Closing an energy window from both sides: 8 electrons in 8 orbitals of propynal with its C2–C3 bond stretched to 2.50 Å

Propynal (C₃H₂O, SMILES C#CC=O, with its heavy atoms numbered from the left), with its C2–C3 bond stretched from 1.43 to 2.50 Å. Bond lengths in Å: C1–C2, C3–O 1.20; C3–H6 1.11. We keep 8 electrons in 8 localized RHF/6-31G orbitals, and freeze the other 20. Filled in the mean field: 1 = σ(C3–O), 2 = σ(C3–H6), 3 = π(C3–O), 4 = π(C1–C2). Empty: 5 = π*(C3–O), 6 = π*(C1–C2), 7 = σ*(C3–H6), 8 = σ*(C3–O).

H = Σ h_pq E_pq + ½ Σ (pq|rs)(E_pq E_rs − δ_qr E_ps), where E_pq = a_p†a_q + b_p†b_q, and a and b annihilate up and down electrons. Our bounds are for this finite model, defined by these rounded integrals, with h_pq = h_qp, (pq|rs) = (qp|rs) = (rs|pq) and all others zero. Repulsion integrals under 10 were replaced by their mean field. All energies are in millihartree.
h11 = −4590, h22 = −3404, h33 = −3411, h44 = −1757, h55 = −3120, h66 = −1427, h77 = −2409, h88 = −2914, h12 = −114, h17 = 26, h18 = 92, h27 = −370, h28 = −111, h34 = −9, h35 = 25, h45 = −57, h46 = 161, h56 = 22, h78 = −53
(11|11) = 901, (11|22) = 408, (11|33) = 635, (11|44) = 151, (11|55) = 578, (11|66) = 156, (11|77) = 387, (11|88) = 755, (22|22) = 691, (22|33) = 362, (22|44) = 159, (22|55) = 464, (22|66) = 166, (22|77) = 627, (22|88) = 443, (33|33) = 592, (33|44) = 144, (33|55) = 528, (33|66) = 148, (33|77) = 338, (33|88) = 576, (44|44) = 472, (44|55) = 159, (44|66) = 482, (44|77) = 156, (44|88) = 154, (55|55) = 560, (55|66) = 165, (55|77) = 420, (55|88) = 562, (66|66) = 516, (66|77) = 162, (66|88) = 160, (77|77) = 635, (77|88) = 412, (88|88) = 692
(13|13) = 74, (15|15) = 28, (17|17) = 10, (18|18) = 172, (23|23) = 17, (25|25) = 48, (27|27) = 150, (28|28) = 29, (35|35) = 164, (38|38) = 32, (46|46) = 140, (57|57) = 24, (58|58) = 41, (78|78) = 20
(11|17) = −30, (11|18) = −93, (11|27) = 91, (11|28) = 51, (11|35) = −70, (11|45) = 13, (11|46) = −27, (22|17) = 16, (22|18) = 74, (22|27) = 40, (22|28) = −32, (22|35) = 108, (22|45) = 11, (22|46) = −30, (33|17) = −14, (33|18) = −83, (33|27) = 67, (33|28) = 35, (33|35) = −105, (33|45) = 11, (33|46) = −24, (44|18) = 10, (44|27) = 12, (44|35) = 16, (44|45) = −14, (55|27) = 103, (55|28) = 15, (55|45) = 13, (55|46) = −29, (66|18) = 11, (66|27) = 13, (66|35) = 18, (66|45) = −14, (77|17) = 16, (77|18) = 65, (77|27) = −24, (77|28) = −25, (77|35) = 87, (77|45) = 10, (77|46) = −28, (88|17) = −21, (88|18) = −57, (88|27) = 100, (88|28) = 32, (88|35) = −39, (88|45) = 13, (88|46) = −28
(12|18) = 18, (12|35) = 14, (13|23) = 11, (13|25) = 23, (13|57) = 13, (13|58) = 48, (15|23) = 11, (15|25) = 14, (15|38) = 28, (15|57) = 10, (17|78) = 10, (18|27) = 29, (18|28) = −16, (18|35) = 128, (18|78) = −14, (23|25) = 28, (23|37) = 11, (23|38) = 10, (23|57) = 18, (23|58) = 11, (25|37) = 18, (25|38) = 11, (25|57) = 31, (25|58) = 20, (27|35) = 37, (27|78) = −19, (28|35) = −19, (28|78) = 17, (35|78) = −12, (37|57) = 14, (57|58) = 12

We want a narrow window on the energy E of the lowest singlet. Is the lower bound or the trial state more at fault? The variational 2-RDM (two-electron reduced density matrix) lower bound, or bootstrap, is a semidefinite program. Its unknowns are the one- and two-body moments (expectation values), and it minimizes ⟨H⟩ under conditions that the true state meets. The moments that it finds, the minimizer, need not be those of any state. They can be taken real, and averaged over spin rotations and the changes of orbitals' signs that leave H unchanged. We start with the sum rules ⟨N⟩ = 8, ⟨E_pq N⟩ = 8⟨E_pq⟩ and ⟨S²⟩ = 0, and with ⟨O†O⟩ ≥ 0 for every O that removes two electrons (the P condition), adds two (Q) or moves one (G). At each step we try further conditions, going on to larger ones, up to a limit, if none gains much. We shortlist them by their results, and from that list keep the cheapest that gains at least two thirds as much as the best. We then try some larger trial states, and take the smallest that would gain more than that condition did. As if full CI were out of reach, we allow at most 1499 coefficients.

For orbital 1, say, n1 = E11, m1 = 2 − n1, S1 is its spin, and z1, s1 and d1 project on zero, single and double occupation. A configuration lists the number of electrons in each orbital. The upper bound comes from a cheap configuration-interaction (CI) trial state, here CI in the configurations 22220000, 22022000, 22200200, 12121001, 20220020, 02220002 and 21121010, at −16506.538. Its main configurations, with their weights rounded down, are 22220000 93.2%, 22022000 2.5%, 22200200 2.4%, 12121001 0.68%, 20220020 0.61%, 02220002 0.23%. We start from the minimizer's likeliest configuration, and add others, now and later, in order of their gains in perturbation theory. Numbers are computed in floating point unless they are called proved. Proved bounds are rounded outwards. Unproved energies and gains can be off by 1 in their last digit, as we round them so that they add up. Working uses the printed numbers, an expectation value given without working uses the unrounded moments, and a 0 may be a small number rounded.

Step 1. P, Q and G give −16527.372, which leaves a gap of 20.834. We show a few of the moments, rounded, in units of 10⁻⁴. We mostly pick ones that differ a lot from the trial state's, or that a test below depends on.
moment | meaning | trial state | minimizer
d8 | σ*(C3–O) doubly occupied | 23 | 44
n5 | electrons in π*(C3–O) | 593 | 918
m2m4 | holes in σ(C3–H6) times holes in π(C1–C2) | 0 | 423
m2n5 | holes in σ(C3–H6) times electrons in π*(C3–O) | 18 | 217
m2n7 | holes in σ(C3–H6) times electrons in σ*(C3–H6) | 263 | 441
S5·S8 | spin correlation of π*(C3–O) and σ*(C3–O) | −27 | −46
E53² | a pair from π(C3–O) to π*(C3–O) | −3076 | −3645
Against the trial state, the minimizer changes the terms of H that move no electrons by +33.39. Among the others, it saves most on moving a pair from π(C3–O) to π*(C3–O) (−9.34), then two electrons from σ(C3–O) and π(C3–O) to π*(C3–O) and σ*(C3–O) (−6.39), then a pair from σ(C3–H6) to σ*(C3–H6) (−6.25).
With K = n5 + n6 + n7 + n8 electrons excited, ⟨K(K − 1)⟩/⟨K⟩ would be 1 for double excitations alone. It is 1.00 in the trial state and 1.91 in the minimizer, whose excitations come in larger bunches.

Erdahl's T1 condition is ⟨O†O + OO†⟩ ≥ 0 for any sum O of products of three annihilators. The three-body terms cancel. T2 is like T1, but for products of a creator followed by two annihilators. The negative eigenvalues of the whole T1 matrix, over spin orbitals, add up to −2409 in those units, with most weight on products of the orbitals 257 (10%), 266 (7%), 447 (6%) and 346 (5%). Those of T2 add up to −11203, led by 4†26 (6%), 6†47 (5%), 3†27 (3%) and 2†34 (2%).

To find the numbered tests, we scan thousands of simple inequalities at the minimizer, and pick a few that it breaks, favouring short ones with a large estimated gain.

(1) The spin of σ*(C3–O) can't pair fully with σ(C3–O) and π*(C3–O) at once. They have spin j ≤ 1, and its product with a spin ½ is at least −(j + 1)/2. So S8·(S1 + S5) ≥ −s8.
⟨s8 + S1·S8 + S5·S8⟩ = 83 + (−51) + (−46) = −14, which is impossible. The trial state gives 0.8.

(2) An odd number of electrons in σ(C3–H6), π*(C3–O) and σ*(C3–H6) leaves a net spin. With Y = m2 − n5 − n7 + 1 and T = S2 + S5 + S7, Y + 2Tz is odd, so its square is at least 1, and averaging over rotations gives 3Y² + 4T² ≥ 3.
⟨Y²⟩ = ⟨1 + 3 m2 − n5 − n7 + 2 z2 + 2 d5 + 2 d7 − 2 m2n5 − 2 m2n7 + 2 n5n7⟩ = 10000 + 3(235) − 918 − 226 + 2(112) + 2(373) + 2(105) − 2(217) − 2(441) + 2(140) = 9705
⟨T²⟩ = ⟨¾ s2 + ¾ s5 + ¾ s7 + 2 S2·S5 + 2 S2·S7 + 2 S5·S7⟩ = ¾(11) + ¾(172) + ¾(17) + 2(6) + 2(−2) + 2(−25) = 108
⟨3Y² + 4T² − 3⟩ = 3(9705) + 4(108) − 30000 = −453, which is impossible. The trial state gives 0.

T2′ extends T2 by letting each of its two squares add its own single annihilators, on any of the same orbitals, to O. Three sets in braces give the orbitals for each of O's three factors. Doublet or quartet limits O to that spin. We can ask that a few orbitals have a positive reduced density matrix, with only the electron numbers and spins that the other orbitals can complete. Its higher moments are new unknowns, shared with any other condition on those orbitals.
A condition's cost is its number of Lagrange multipliers: one for an equation or inequality, and r(r + 1)/2 for each spin block with r rows, which makes 6304 for P, Q and G. Its least eigenvalue is that of its matrix at the current minimizer, in the moments' units, with a row for each distinct product of operators. Its gain is the rise in the bound when we add it and solve again. A density matrix has a row for each allowed state. Higher moments are chosen to make the least eigenvalue as large as possible, even where kept conditions share them.
To search for good orbitals for a type of condition, we estimate the gains of many choices, solve with up to three of the most promising, and list the best. Other candidates may just take the orbitals of a numbered test. In all we solve with 9 conditions, and list 6.
condition | cost | least eigenvalue | gain
(2) for every choice of orbitals | 56 | – | 0.474
density matrix of {2,5,7} | 105 | −1.6 | 1.286
(1) for every choice of orbitals | 168 | – | 0.196
quartet T2 on {2,3,5,8}†{2,5,7}{3,5,7} | 300 | −24 | 1.470
T1 on {2,7}{3,5}{1,2,7,8} | 355 | −55 | 2.428
T2′ on {2,7,8}†{3,5}{2,3,5,7} | 1201 | −48 | 2.147
We keep T1 on {2,7}{3,5}{1,2,7,8}, and the gap falls to 18.406.

We can also lower the upper bound. The trial state has 9 coefficients, one for each spin-adapted configuration, and we try some with more.
trial state | coefficients | fall in energy
CI with no singly occupied orbital (DOCI) | 70 | −12.195
CI with a fixed number of electrons in each group of orbitals (2 in {1,8}, 2 in {2,7}, 2 in {3,5}, 2 in {4,6}) | 150 | 8.764
CISD (up to two electrons moved from 22220000) | 153 | 6.436
multireference CISD (up to two electrons moved from 22220000, 22022000 or 22200200) | 366 | 12.097
We move to CI with a fixed number of electrons in each group of orbitals (2 in {1,8}, 2 in {2,7}, 2 in {3,5}, 2 in {4,6}), at −16515.302, and the gap falls to 9.642.

Step 2.
moment | meaning | trial state | minimizer
d7 | σ*(C3–H6) doubly occupied | 72 | 82
m2m4 | holes in σ(C3–H6) times holes in π(C1–C2) | 10 | 327
m2n6 | holes in σ(C3–H6) times electrons in π*(C1–C2) | 10 | 342
m3n5 | holes in π(C3–O) times electrons in π*(C3–O) | 1508 | 1622
E51E83 | electrons from σ(C3–O) to π*(C3–O) and from π(C3–O) to σ*(C3–O) | 179 | −4
⟨K(K − 1)⟩/⟨K⟩ is 1.92, against 1.09 in the trial state.

The negative eigenvalues of T1 add up to −1626, led by 447 (7%), 266 (7%), 138 (5%) and 247 (5%). Those of T2 add up to −8329, led by 6†47 (5%), 4†26 (5%), 5†27 (3%) and 3†27 (2%).

(3) X = n5 − m3, the electrons in π(C3–O) and π*(C3–O) less 2, takes integer values, so X² ≥ X.
⟨X⟩ = ⟨n5 − m3⟩ = 926 − 876 = 50
⟨X²⟩ = ⟨m3 + n5 + 2 z3 + 2 d5 − 2 m3n5⟩ = 876 + 926 + 2(360) + 2(367) − 2(1622) = 12
⟨½X(X − 1)⟩ = ½(12) − ½(50) = −19, which is impossible. The trial state gives 0.

(4) An odd number of electrons in π*(C3–O) leaves a net spin. With Y = n5 − 1 and T = S5 + 2 S7, Y + 2Tz is odd, so 3Y² + 4T² ≥ 3.
⟨Y²⟩ = ⟨1 − n5 + 2 d5⟩ = 10000 − 926 + 2(367) = 9808
⟨T²⟩ = ⟨¾ s5 + 3 s7 + 4 S5·S7⟩ = ¾(192) + 3(25) + 4(−28) = 107
⟨3Y² + 4T² − 3⟩ = 3(9808) + 4(107) − 30000 = −148, which is impossible. The trial state gives 54. Mixing in 148/202 ≈ 73% of the trial state would repair it, so alone it can close at most that much of the gap.

Braces limit O to some orbitals.
We solve with 11 conditions, and list 8.
condition | cost | least eigenvalue | gain
(4) alone | 1 | – | 0.081
density matrix of {3,5} | 15 | −2.4 | 0.145
density matrix of {5,7} | 15 | −1.5 | 0.081
density matrix of {2,5,7} | 105 | −1.6 | 0.868
density matrices of {1,5,8}, {2,5,7} and {3,5,7} | 315 | −2.0 | 1.181
T2′ on {2,7,8}†{3,5}{2,3,5,7} | 1201 | −9.2 | 0.362
quartet T2 on {1,2,3,5,8} | 1275 | −23 | 1.941
quartet T2 on {2,5,8}†{1,2,4,6,7}{1,5,6,7,8} | 1653 | −19 | 1.275
We keep quartet T2 on {1,2,3,5,8}, and the gap falls to 7.701.

trial state | coefficients | fall in energy
multireference CISD (up to two electrons moved from 22220000 or 22022000) | 261 | 1.481
CISDT (up to three electrons moved from 22220000) | 569 | −1.255
CI with at most two singly occupied orbitals | 630 | −18.216
CISDTQ (up to four electrons moved from 22220000) | 1195 | 3.940
We move to CISDTQ (up to four electrons moved from 22220000), at −16519.242, and the gap falls to 3.761.

Step 3. The unit is now 10⁻⁵.
moment | meaning | trial state | minimizer
d7 | σ*(C3–H6) doubly occupied | 724 | 809
m2m4 | holes in σ(C3–H6) times holes in π(C1–C2) | 108 | 3568
m2n6 | holes in σ(C3–H6) times electrons in π*(C1–C2) | 108 | 3180
S4·S7 | spin correlation of π(C1–C2) and σ*(C3–H6) | 0 | 130
E81E53 | electrons from σ(C3–O) to σ*(C3–O) and from π(C3–O) to π*(C3–O) | −16201 | −16742
Against the trial state, the minimizer changes the terms of H that move no electrons by +6.46. Among the others, it saves most on moving two electrons from σ(C3–O) and π(C3–O) to π*(C3–O) and σ*(C3–O) (−1.49), then a pair from σ(C3–H6) to σ*(C3–H6) (−1.25), then a pair from σ(C3–O) to σ*(C3–O) (−1.08).
⟨K(K − 1)⟩/⟨K⟩ is 1.78, against 1.08 in the trial state.

The negative eigenvalues of T1 add up to −15210, led by 447 (6%), 266 (6%), 257 (5%) and 467 (5%). Those of T2 add up to −73827, led by 4†26 (6%), 6†47 (4%), 5†46 (2%) and 5†27 (2%).

(5) W = 2 S5·S7 + S1·S7 vanishes unless σ*(C3–H6) has an unpaired electron. If only orbital 5 has one too, W ≥ −3/2, and if only 1 has, W ≥ −¾. If both have, W is ¾ in the quartet and −¾ ± ½√3 in the doublets. So, rounding down, W ≥ −(13/8) s7.
⟨(13/8) s7 + 2 S5·S7 + S1·S7⟩ = (13/8)(285) + 2(−257) + (−95) ≈ −146, which is impossible. The trial state gives 96. So alone it can close at most 146/242 ≈ 60% of the gap.

(6) The spin of σ*(C3–H6) can couple to π(C1–C2) only while that holds one electron, and S4·S7 is −¾ in a singlet and ¼ in a triplet. So S4·S7 ≤ ¼ s4.
⟨¼ s4 − S4·S7⟩ = ¼(229) − 130 ≈ −73, which is impossible. The trial state gives 0.9.

We solve with 12 conditions, and list 9.
condition | cost | least eigenvalue | gain
(6) alone | 1 | – | 0.011
(5) alone | 1 | – | 0.035
density matrix of {4,7} | 15 | −37 | 0.011
density matrix of {2,5,7} | 105 | −10 | 0.488
(5) for every choice of orbitals | 336 | – | 0.045
T2′ on {2,4,5}†{4,6}{2,4,6} | 573 | −1077 | 0.086
quartet T2 on {2,5,8}†{1,2,4,6,7}{1,5,6,7,8} | 1653 | −230 | 0.483
quartet T2 on {1,3,5,7}†{2,4,5,6,7}{3,4,5,6,7} | 1830 | −263 | 0.321
T1 on {1,2,3,7}{1,3,5,8}{1,2,3,5,7} | 2163 | −199 | 1.466
We keep T1 on {1,2,3,7}{1,3,5,8}{1,2,3,5,7}, and the gap falls to 2.295.

trial state | coefficients | fall in energy
the same CI with 02002202, 12002201 and 20002220 added | 1198 | 0.083
the same CI with 02002202, 12002201, 20002220, 00022022, 10101221, 10022021, 01022012 and 21002210 added | 1204 | 0.119
The condition gained more, so the trial state stays.

Step 4. The unit is now 10⁻⁴.
moment | meaning | trial state | minimizer
d7 | σ*(C3–H6) doubly occupied | 72 | 76
m2m4 | holes in σ(C3–H6) times holes in π(C1–C2) | 11 | 329
m2n6 | holes in σ(C3–H6) times electrons in π*(C1–C2) | 11 | 310
S5·S7 | spin correlation of π*(C3–O) and σ*(C3–H6) | −17 | −22
E81E53 | electrons from σ(C3–O) to σ*(C3–O) and from π(C3–O) to π*(C3–O) | −1620 | −1667
⟨K(K − 1)⟩/⟨K⟩ is 1.64, against 1.08 in the trial state.

The negative eigenvalues of T1 add up to −1070, led by 267 (12%), 266 (9%), 345 (7%) and 257 (5%). Those of T2 add up to −5415, led by 4†26 (8%), 4†27 (3%), 6†47 (3%) and 5†46 (3%).

(7) W = 3 S5·S7 − S4·S7 vanishes unless σ*(C3–H6) has an unpaired electron. If only orbital 5 has one too, W ≥ −9/4, and if only 4 has, W ≥ −¼. If both have, W is ½ in the quartet and −½ ± ½√13 in the doublets. So, rounding down, W ≥ −(19/8) s7.
⟨(19/8) s7 + 3 S5·S7 − S4·S7⟩ = (19/8)(25) + 3(−22) − 8 ≈ −14.6, which is impossible. The trial state gives 12.8.

We solve with 13 conditions, and list 9.
condition | cost | least eigenvalue | gain
density matrix of {2,5,7} | 105 | −0.44 | 0.175
density matrix of {4,5,7} | 105 | −1.9 | 0.052
density matrix of {1,2,5,7} | 945 | −0.16 | 0.402
quartet T2 on {2,3,5,7,8} | 1275 | −5.7 | 0.251
quartet T2 on {4,6,7,8}†{2,4,5,6,7}{3,4,5,6,7} | 1830 | −49 | 0.158
quartet T2 on {1,2,5,7}†{2,4,5,6,7}{3,4,5,6,7} | 1830 | −25 | 0.176
density matrices of {1,2,5,7} and {2,3,5,7} | 1890 | −0.22 | 0.492
T2′ on {2,3,5,7} | 2928 | −9.7 | 0.222
T1 on {1,2,3,4,5,7,8} | 6958 | −47 | 0.700
We keep the density matrices of {1,2,5,7} and {2,3,5,7}, and the gap falls to 1.803.

trial state | coefficients | fall in energy
the same CI with 02002202, 12002201 and 20002220 added | 1198 | 0.083
the same CI with 02002202, 12002201, 20002220, 00022022, 10101221, 10022021, 01022012 and 21002210 added | 1204 | 0.119
The condition gained more, so the trial state stays.

We stop here, at our limit of four steps.

These four additions cost 5683. Leaving out each addition in turn would lose 0.000, 0.335, 0.646 and 0.492. So T1 on {2,7}{3,5}{1,2,7,8} could now be dropped. For comparison, with the last trial state, P, Q and G would leave 1.552 with all of T1 at a cost of 15792, or 0.263 with all of T2′ at a cost of 164856.

For the conditions that we kept, the Lagrange multipliers write H as a constant plus terms with nonnegative expectation values (a sum-of-squares certificate, too long to print). Rounding them and the trial state, checking in exact arithmetic and rounding the result outwards proves −16521.046 ≤ E ≤ −16519.241.
Evaluating the certificate in the trial state shows where the remaining gap is, rounded so as to add up: 0.072 in P, 0.150 in Q, 0.885 in G, 0.220 in quartet T2 on {1,2,3,5,8}, 0.365 in T1 on {1,2,3,7}{1,3,5,8}{1,2,3,5,7} and 0.111 in the density matrices of {1,2,5,7} and {2,3,5,7}. The other condition has under 0.001. Full CI, which is affordable here, gives −16519.386, so 0.144 of the gap is the trial state's own error.